Temple and Schur bounds for Cr₃Mn₂ as a 5-site fragment of the triangular lattice

Sites 1, 2, 5 are Cr³⁺ (s = 3/2); sites 3, 4 are Mn²⁺ (s = 5/2). H = Σ J Sᵢ·Sⱼ over 6 bonds (model values, cm⁻¹):
J = 8 on 1–2, 2–3, 2–4, 4–5
J = 6 on 3–5
J = 1 on 3–4
Bound E(S), the lowest energy of total spin S, and find the ground state's spin.

Bounds are rounded outwards (lower ones down, upper ones up), and the squared elements w and the terms of Schur's sum are rounded up. Errors and differences come from the printed numbers.

With S(…) summing spins, H is H₀ = S₃·S₄ + 6 S(3,4)·S₅ + 8 S(1,3,4,5)·S₂ plus V = −8 S₂·S₅ + 2 S₄·S₅. If S(3,4), S(3,4,5) and S(1,3,4,5) have spins a, b and c, H₀ has Kambe's levels ε = −2.5 a(a+1) + 3 b(b+1) − 4 c(c+1) + 4 S(S+1) − 35. Piece by piece,
  −8 S₂·S₅ ≥ −8×(3/2)×(3/2) = −18
  2 S₄·S₅ ≥ −2×(3/2)×(5/2 + 1) = −10.5
So V ≥ −18 − 10.5 = −28.5.

By Weyl, a sector's nth level is at least its nth ε − 28.5; ρ is this bound for n = 2. Its first Kambe state has ⟨H⟩ = η ≥ E, where each bond of V adds J × projection factors × the dot product of the groups it joins. V's squared elements w to other states follow from 6j symbols, and only nonzero ones are listed. Temple gives E ≥ η − Σw/(ρ − η) if η < ρ. The Schur complement gives E ≥ L if L < ρ and Σ w/(ε − 28.5 − L) ≤ η − L.

S = 7/2, 52 multiplets: (a, b, c) = (5, 7/2, 5) at ε = −119.75, (4, 7/2, 5) at −94.75, (5, 9/2, 5) at −92.75, (5, 7/2, 4) at −79.75, …
  η = −119.75 − 8×(−7/30)×(−9) + 2×(1/2)×(−9) = −145.55, and ρ = −123.25.
  To (4, 7/2, 5) at −94.75: w = 2²×77/48 < 6.417
  To (5, 9/2, 5) at −92.75: w = 8²×36/125 = 18.432
  To (5, 7/2, 4) at −79.75: w = 8²×539/3600 < 9.583
  To (5, 9/2, 4) at −52.75: w = 8²×7/2250 < 0.1992
  Temple: E ≥ −145.55 − 34.6312/22.3 ≥ −147.103.
  Schur: L = −146.796 works, as 6.417/23.546 + 18.432/25.546 + 9.583/38.546 + 0.1992/65.546 ≤ 0.2726 + 0.7216 + 0.2487 + 0.0031 = 1.246 ≤ 1.246.

S = 5/2, 52 multiplets: (a, b, c) = (5, 7/2, 4) at ε = −107.75, (4, 5/2, 4) at −103.75, (3, 5/2, 4) at −83.75, (4, 7/2, 4) at −82.75, …
  η = −107.75 − 8×(−4/15)×(−15/2) + 2×(1/2)×(−9) = −132.75, and ρ = −132.25.
  To (4, 7/2, 4) at −82.75: w = 2²×77/48 < 6.417
  To (5, 9/2, 4) at −80.75: w = 8²×77/160 = 30.8
  To (5, 7/2, 3) at −75.75: w = 8²×25/112 < 14.29
  To (5, 9/2, 3) at −48.75: w = 8²×1/224 < 0.2858
  Temple: E ≥ −132.75 − 51.7928/0.5 ≥ −236.336, worse than Weyl's −136.25.
  Schur: L = −134.708 works, as 6.417/23.458 + 30.8/25.458 + 14.29/30.458 + 0.2858/57.458 ≤ 0.2736 + 1.2099 + 0.4692 + 0.005 = 1.9577 ≤ 1.958.

S = 9/2, 44 multiplets: (a, b, c) = (5, 9/2, 6) at ε = −104.75, (5, 7/2, 5) at −83.75, (4, 9/2, 6) at −79.75, (5, 11/2, 6) at −71.75, …
  η = −104.75 − 8×(−1/44)×(−21/2) + 2×(1/2)×(−9/2) = −4891/44, between −111.1591 and −111.15909, and ρ = −112.25.
  To (5, 7/2, 5) at −83.75: w = 8²×117/55 < 136.15
  To (4, 9/2, 6) at −79.75: w = 2²×8/3 < 10.667
  To (5, 11/2, 6) at −71.75: w = 8²×819/3872 < 13.538
  To (5, 9/2, 5) at −56.75: w = 8²×117/85184 < 0.087904
  To (5, 11/2, 5) at −23.75: w = 8²×351/212960 < 0.10549
  Temple fails, as η ≥ ρ.
  Schur: L = −123.999 works, as 136.15/11.749 + 10.667/15.749 + 13.538/23.749 + 0.087904/38.749 + 0.10549/71.749 ≤ 11.58823 + 0.67732 + 0.57005 + 0.00227 + 0.00148 = 12.83935 ≤ 12.8399.

Diagonalization certifies −146.18987 ≤ E(7/2) ≤ −146.18986. Errors from that upper end, relative to η − E ≈ −145.55 + 146.18986 = 0.63986, with Schur and Ritz keeping the lowest Kambe states exactly:
  Weyl: ≥ −148.25 (322%)
  Temple: ≥ −147.103 (143%)
  1 state: ≥ −146.796 (95%), ≤ −145.55 (100%)
  2 states: ≥ −146.676 (76%), ≤ −145.689 (78%)
  3 states: ≥ −146.225 (5.5%), ≤ −146.080 (17%)
  5 states: ≥ −146.1967 (1.1%), ≤ −146.1806 (1.4%)
  9 states: ≥ −146.1918 (0.30%), ≤ −146.1858 (0.63%)
  16 states: ≥ −146.18989 (<0.01%), ≤ −146.18982 (<0.01%)
Second-order perturbation theory, −145.55 − 6.417/25 − 18.432/27 − 9.583/40 − 0.1992/67 ≈ −146.732, is too low by 85% of η − E.

For other spins Weyl gives E(3/2) ≥ −124.25 from (5, 7/2, 3), E(1/2) ≥ −112.25 from (5, 7/2, 2), E(11/2) ≥ −112.25 from (5, 11/2, 7), and no less for the rest. So S = 7/2 is lowest, by between −134.708 + 146.18986 = 11.48186 and −132.75 + 146.18987 = 13.43987 cm⁻¹.